A one-dimensional mixture of five Bose gases with contact repulsion

Spinless particles fill an infinite line, with ħ = 1, total density 1 and pair potentials λc δ(x − x′). We bound the ground-state energy per particle, E, at λ = 0.05, 0.2, 0.5 and 10.

Species | Density | Mass | c with A | c with B | c with C | c with D | c with E
A (boson) | 0.2 | 1 | 2 | 2 | 0 | 1 | 2
B (boson) | 0.2 | 1 | 2 | 4 | 3 | 1 | 2
C (boson) | 0.3 | 1 | 0 | 3 | 5 | 4 | 5
D (boson) | 0.1 | 1 | 1 | 1 | 4 | 5 | 1
E (boson) | 0.2 | 1 | 2 | 2 | 5 | 1 | 5

Bounds on E and e(γ) are rounded outwards (lower ones down, upper ones up). Gaps come from the printed numbers.

A Lieb–Liniger gas of density n, inverse mass μ and coupling g has the energy density μn³e(γ)/2, with γ = g/(μn). Here e rises from γ at weak coupling to π²/3, and is enclosed from its integral equation, at the unrounded γ. The lowest state of any symmetry is bosonic, so this is a lower bound for any set of species that share μ and g. Split H into such pieces, where the μ's of those that hold a species add to at most its 1/mass, and the g's of those that hold a pair to at most its λc. The pieces' energies add to a lower bound.

λ | Piece | n | μ | g | γ | e(γ) ≥ | Energy
0.05 | BCD | 0.6 | 0.23 | 0.05 | 0.362 | 0.27820 | 0.006910
0.05 | BCE | 0.7 | 0.42 | 0.1 | 0.340 | 0.26338 | 0.018971
0.05 | CDE | 0.6 | 0.2 | 0.05 | 0.417 | 0.31366 | 0.006775
0.05 | AB | 0.4 | 0.35 | 0.05 | 0.357 | 0.27476 | 0.003077
0.05 | AE | 0.4 | 0.23 | 0.05 | 0.543 | 0.39235 | 0.002888
0.05 | CE | 0.5 | 0.15 | 0.05 | 0.667 | 0.46405 | 0.004350
0.05 | D | 0.1 | 0.57 | 0.15 | 2.63 | 1.2505 | 0.000356
So E ≥ 0.04332. Unused coupling: AB 0.05, AD 0.05, AE 0.05, CD 0.1, CE 0.05.
0.2 | BCD | 0.6 | 0.22 | 0.2 | 1.52 | 0.8684 | 0.02063
0.2 | BCE | 0.7 | 0.43 | 0.4 | 1.33 | 0.7904 | 0.05829
0.2 | CDE | 0.6 | 0.2 | 0.2 | 1.67 | 0.9283 | 0.02005
0.2 | AB | 0.4 | 0.35 | 0.2 | 1.43 | 0.8327 | 0.00933
0.2 | AD | 0.3 | 0.049 | 0.0076 | 0.517 | 0.3763 | 0.00025
0.2 | AE | 0.4 | 0.22 | 0.1924 | 2.19 | 1.113 | 0.00784
0.2 | CE | 0.5 | 0.15 | 0.2 | 2.67 | 1.260 | 0.01181
0.2 | D | 0.1 | 0.531 | 0.5924 | 11.2 | 2.386 | 0.00063
So E ≥ 0.1288. Unused coupling: AB 0.2, AD 0.1924, AE 0.2076, CD 0.4, CE 0.2, EE 0.0076.
0.5 | ADE | 0.5 | 0.12 | 0.13 | 2.17 | 1.106 | 0.0083
0.5 | BCD | 0.6 | 0.21 | 0.5 | 3.97 | 1.577 | 0.0358
0.5 | BCE | 0.7 | 0.47 | 1 | 3.04 | 1.362 | 0.1098
0.5 | CDE | 0.6 | 0.16 | 0.37 | 3.85 | 1.553 | 0.0268
0.5 | AB | 0.4 | 0.32 | 0.49 | 3.83 | 1.548 | 0.0159
0.5 | AD | 0.3 | 0.47 | 0.25 | 1.77 | 0.9686 | 0.0061
0.5 | AE | 0.4 | 0.09 | 0.13 | 3.61 | 1.500 | 0.0043
0.5 | CE | 0.5 | 0.16 | 0.625 | 7.81 | 2.128 | 0.0213
0.5 | D | 0.1 | 0.04 | 1.25 | 313 | 3.248 | 0.0001
So E ≥ 0.228. Unused coupling: AB 0.51, AD 0.12, AE 0.74, BB 0.01, CC 0.005, CD 1.13, CE 0.505, EE 0.245.
10 | BCDE | 0.8 | 0.79 | 10 | 15.8 | 2.6022 | 0.5263
10 | BCE | 0.7 | 0.21 | 10 | 68.0 | 3.1048 | 0.1118
10 | AD | 0.3 | 0.21 | 7.9 | 125 | 3.1874 | 0.0090
10 | A | 0.2 | 0.79 | 12.1 | 76.6 | 3.1246 | 0.0099
So E ≥ 0.657. Unused coupling: AB 20, AD 2.1, AE 20, BB 20, BC 10, CC 30, CD 30, CE 30, DD 32.1, EE 30.

From above, a group of species shares one Lieb–Liniger wavefunction, with μ averaged over its particles and g over its pairs. Groups that overlap are independent, and add the mean field λc n n′ for each two of their species. Separate domains divide the line; n is then the density inside one, and its energy is weighted by its share.

λ | Group | Domain (share) | n | μ | g | γ | e(γ) ≤ | Energy
0.05 | A | 1 (0.47) | 20/47 | 1 | 0.1 | 0.235 | 0.1903 | 0.003446
0.05 | C | 1 (0.47) | 30/47 | 1 | 0.25 | 0.392 | 0.2975 | 0.018181
0.05 | B | 2 (0.53) | 20/53 | 1 | 0.2 | 0.530 | 0.3843 | 0.005472
0.05 | D | 2 (0.53) | 10/53 | 1 | 0.25 | 1.33 | 0.7888 | 0.001404
0.05 | E | 2 (0.53) | 20/53 | 1 | 0.25 | 0.663 | 0.4618 | 0.006576
Mean field adds 0.011321, so E ≤ 0.04640.
0.2 | A | 1 (0.47) | 20/47 | 1 | 0.4 | 0.940 | 0.6095 | 0.01104
0.2 | C | 1 (0.47) | 30/47 | 1 | 1 | 1.57 | 0.8892 | 0.05434
0.2 | B | 2 (0.53) | 20/53 | 1 | 0.8 | 2.12 | 1.092 | 0.01555
0.2 | D | 2 (0.53) | 10/53 | 1 | 1 | 5.30 | 1.818 | 0.00324
0.2 | E | 2 (0.53) | 20/53 | 1 | 1 | 2.65 | 1.256 | 0.01789
Mean field adds 0.04528, so E ≤ 0.1474.
0.5 | A | 1 (0.46) | 10/23 | 1 | 1 | 2.30 | 1.151 | 0.0218
0.5 | C | 1 (0.46) | 15/23 | 1 | 2.5 | 3.83 | 1.550 | 0.0989
0.5 | BE | 2 (0.54) | 20/27 | 1 | 1.625 | 2.19 | 1.116 | 0.1225
0.5 | D | 2 (0.54) | 5/27 | 1 | 2.5 | 13.5 | 2.510 | 0.0043
Mean field adds 0.0370, so E ≤ 0.285.
10 | A | 1 (0.4) | 0.5 | 1 | 20 | 40.0 | 2.9849 | 0.0746
10 | C | 1 (0.4) | 0.75 | 1 | 50 | 66.7 | 3.1013 | 0.2617
10 | BDE | 2 (0.6) | 5/6 | 1 | 26 | 31.2 | 2.9072 | 0.5047
So E ≤ 0.841.

Method | λ = 0.05 | λ = 0.2 | λ = 0.5 | λ = 10
E ≥, pieces of one species (0.04 s per λ) | 0.01513 | 0.0381 | 0.056 | 0.083
E ≥, pieces of up to two species (0.2 s) | 0.03235 | 0.0930 | 0.157 | 0.295
E ≥, pieces of up to three species (0.3 s) | 0.04332 | 0.1288 | 0.228 | 0.536
E ≥, pieces of up to four species (0.3 s) | 0.04332 | 0.1288 | 0.228 | 0.657
E ≥, pieces of up to five species (0.3 s) | 0.04332 | 0.1288 | 0.228 | 0.657
E ≤, all independent | 0.06014 | 0.2182 | 0.507 | 9.084
E ≤, one group | 0.05835 | 0.1976 | 0.405 | 1.430
E ≤, all apart | 0.08343 | 0.2694 | 0.522 | 1.483
E ≤, best grouping | 0.04640 | 0.1474 | 0.285 | 0.841
best gap/upper bound | 6.6% | 13% | 20% | 22%